A lower bound from overlapping impurity models for an 11-site piece of the triangular lattice in the attractive Hubbard model

The sites, with one orbital each, lie on a triangular grid:

 1   2
   3   4   5       6
         7   8   9
      10  11

The 16 nearest-neighbour bonds are 1–2–3–4–5, 7–8–9, 10–11, 1–3, 2–4, 4–7, 5–7, 5–8, 6–9, 7–10, 7–11 and 8–11. The Hamiltonian is H = −t Σ hᵢⱼ + Σ εᵢnᵢ + U Σ nᵢ↑nᵢ↓, where hᵢⱼ = Σσ (c†ᵢσ cⱼσ + h.c.) hops along a bond. Here t = 1 and U = −2, so energies are in units of t. The site energy εᵢ is −2 on site 6, and 0 elsewhere.

We bound E₀, the lowest energy of this finite lattice model with six electrons, by writing H as small impurity models plus free electrons.

Bounds are rounded outwards (lower ones down, upper ones up, after a tiny safety margin that can shift even round values). Gaps and their percentages come from the printed numbers.

The one-electron levels are −3.423, −2.525, −2.330, −0.865, −0.469, 0.518, 0.823, 1, 1.410, 1.682 and 2.179, so six free electrons close a shell below a gap of 1.465. The best determinant found gives −19.145 and a Lanczos vector of spin 0 over 27,225 determinants gives E₀ ≤ −19.363. The difference, 0.218, serves as the correlation energy.

Let P be the spin-summed density matrix of free electrons at a temperature τ. For τ = 0.5, the best of seven tried for single sites, the chemical potential is −1.57 and the occupations, each rounded from its full value, are 1.95, 1.74, 1.64, 0.39, 0.20, 0.03, 0.02, 0.01 (×2) and under 0.01 (×2). In P, site i is tied to just one other orbital, its bath fᵢ ∝ Σ Pᵢⱼcⱼ over j ≠ i. Since −2n↑n↓ = −(n − 1)² − (n − 1), we take from H, for each site, the two-orbital piece −(nᵢ − 1)² − vΣσ(c†ᵢσfᵢσ + h.c.) + a(nᵢ − 1) + b(Σσ f†ᵢσfᵢσ − 1), with fᵢ normalized. What remains has no interaction, and the lowest energies of all the parts add up to a lower bound, although the fᵢ overlap. A piece's lowest energy is taken over all electron numbers. Below, fᵢ is row i of 100P, rounded and without its smallest entries, for the first of the equivalent sites; v, a and b are tuned; and the slack is the piece's mean in the symmetry-averaged trial state less its bound.

sites | fᵢ ∝ | v | a | b | energy ≥ | slack
1 | 42c₂ + 42c₃ + 24c₄ − 7c₈ − 6c₁₁ − 4c₁₀ − 3c₇ | 0.67 | 0.97 | 0.26 | −2.2301 | 0.015
2, 3 | 52c₃ + 42c₁ + 40c₄ + 7c₅ − 7c₁₁ − 6c₈ − 4c₁₀ + 3c₇ − 3c₉ | 1.03 | 1.17 | 0.58 | −2.7501 | 0.014
4 | 40c₂ + 40c₃ + 31c₅ + 30c₇ + 24c₁ + 14c₈ + 6c₁₁ + 5c₁₀ − 3c₆ | 0.68 | 0.69 | 0.33 | −2.0345 | 0.022
5 | 40c₇ + 33c₈ + 31c₄ + 19c₁₁ + 11c₁₀ + 8c₉ + 7c₂ + 7c₃ − 3c₆ | 0.62 | 0.85 | 0.23 | −2.0891 | 0.010
6 | 58c₉ + 11c₈ − 6c₇ − 5c₁₀ − 4c₁₁ − 3c₄ − 3c₅ | 0.24 | −0.26 | −0.05 | −1.3152 | 0.010
7 | 44c₈ + 43c₁₁ + 40c₅ + 34c₁₀ + 30c₄ + 8c₉ − 6c₆ − 3c₁ + 3c₂ + 3c₃ | 1.11 | 1.2 | 0.66 | −2.8719 | 0.014
8 | 44c₇ + 35c₁₁ + 33c₅ + 23c₉ + 20c₁₀ + 14c₄ + 11c₆ − 7c₁ − 6c₂ − 6c₃ | 0.56 | 0.58 | 0.25 | −1.8301 | 0.038
9 | 58c₆ + 23c₈ + 8c₅ + 8c₇ + 8c₁₁ − 3c₂ − 3c₃ | 0.48 | 0.79 | 0.14 | −1.9311 | 0.006
10 | 35c₁₁ + 34c₇ + 20c₈ + 11c₅ + 5c₄ − 5c₆ − 4c₁ − 4c₂ − 4c₃ | 0.45 | 0.71 | 0.13 | −1.8405 | 0.007
11 | 43c₇ + 35c₈ + 35c₁₀ + 19c₅ + 8c₉ − 7c₂ − 7c₃ − 6c₁ + 6c₄ − 4c₆ | 0.61 | 0.74 | 0.25 | −1.9903 | 0.014

The 11 pieces add up to at least −23.633. H's one-body matrix less theirs has eigenvalues e = −2.721, −1.968, −1.783, −1.778, −1.776, −1.598, −1.277, −0.792, −0.539, −0.279 and 0.542, and the remainder is Σ e(n − 1) over those orbitals, plus Σεᵢ + (U/2)(6 − 11) = 3. With 6 electrons Σ e(n − 1) is at least 1.025, so E₀ ≥ 3 + 1.025 − 23.633 = −19.608. The 11 pieces' slacks add up to 0.164, which is 67% of the 0.245 between this and the upper bound. The pieces take so much hopping that the gap at the Fermi level shrinks from 1.465 to almost nothing in the remainder.

With P unrounded, τ sets how far the baths reach. A piece can also be a bond with its baths (orthogonalized to it and each other), any one-body terms and tuned shares of U. Each bound is found and verified in about 0.3 s for sites and 2.4 s for bonds, and gaps are shares of the correlation energy.

τ | neighbours' share of Σ Pᵢⱼ², i ≠ j | E₀ ≥ from 11 sites | gap | E₀ ≥ from 16 bonds | gap
0.1 | 84% | −19.640 | 127% | −19.442 | 36%
0.2 | 84% | −19.630 | 122% | −19.441 | 36%
0.3 | 87% | −19.612 | 114% | −19.443 | 37%
0.5 | 91% | −19.585 | 102% | −19.451 | 40%
0.7 | 94% | −19.603 | 110% | −19.448 | 39%
1 | 96% | −19.649 | 131% | −19.450 | 40%
2 | 99% | −19.721 | 164% | −19.473 | 50%

Without baths, the bounds and gaps are −22.557 (1465%) for sites, −20.752 (637%) for bonds, −20.047 (314%) for triples and −19.684 (147%) for connected sets of four. At best, −19.441 ≤ E₀ ≤ −19.363. At other U, the best of those temperatures give:

U | best determinant | E₀ ≤ | τ | E₀ ≥ from sites | gap | τ | E₀ ≥ from bonds | gap
−0.5 | −17.1669 | −17.1811 | 0.2 | −17.2000 | 133% | 0.1 | −17.1868 | 40%
−1 | −17.804 | −17.859 | 0.3 | −17.930 | 129% | 0.1 | −17.880 | 38%
−4 | −22.015 | −22.921 | 1 | −23.440 | 57% | 1 | −23.140 | 24%
−8 | −30.616 | −31.970 | 2 | −32.706 | 54% | 2 | −32.259 | 21%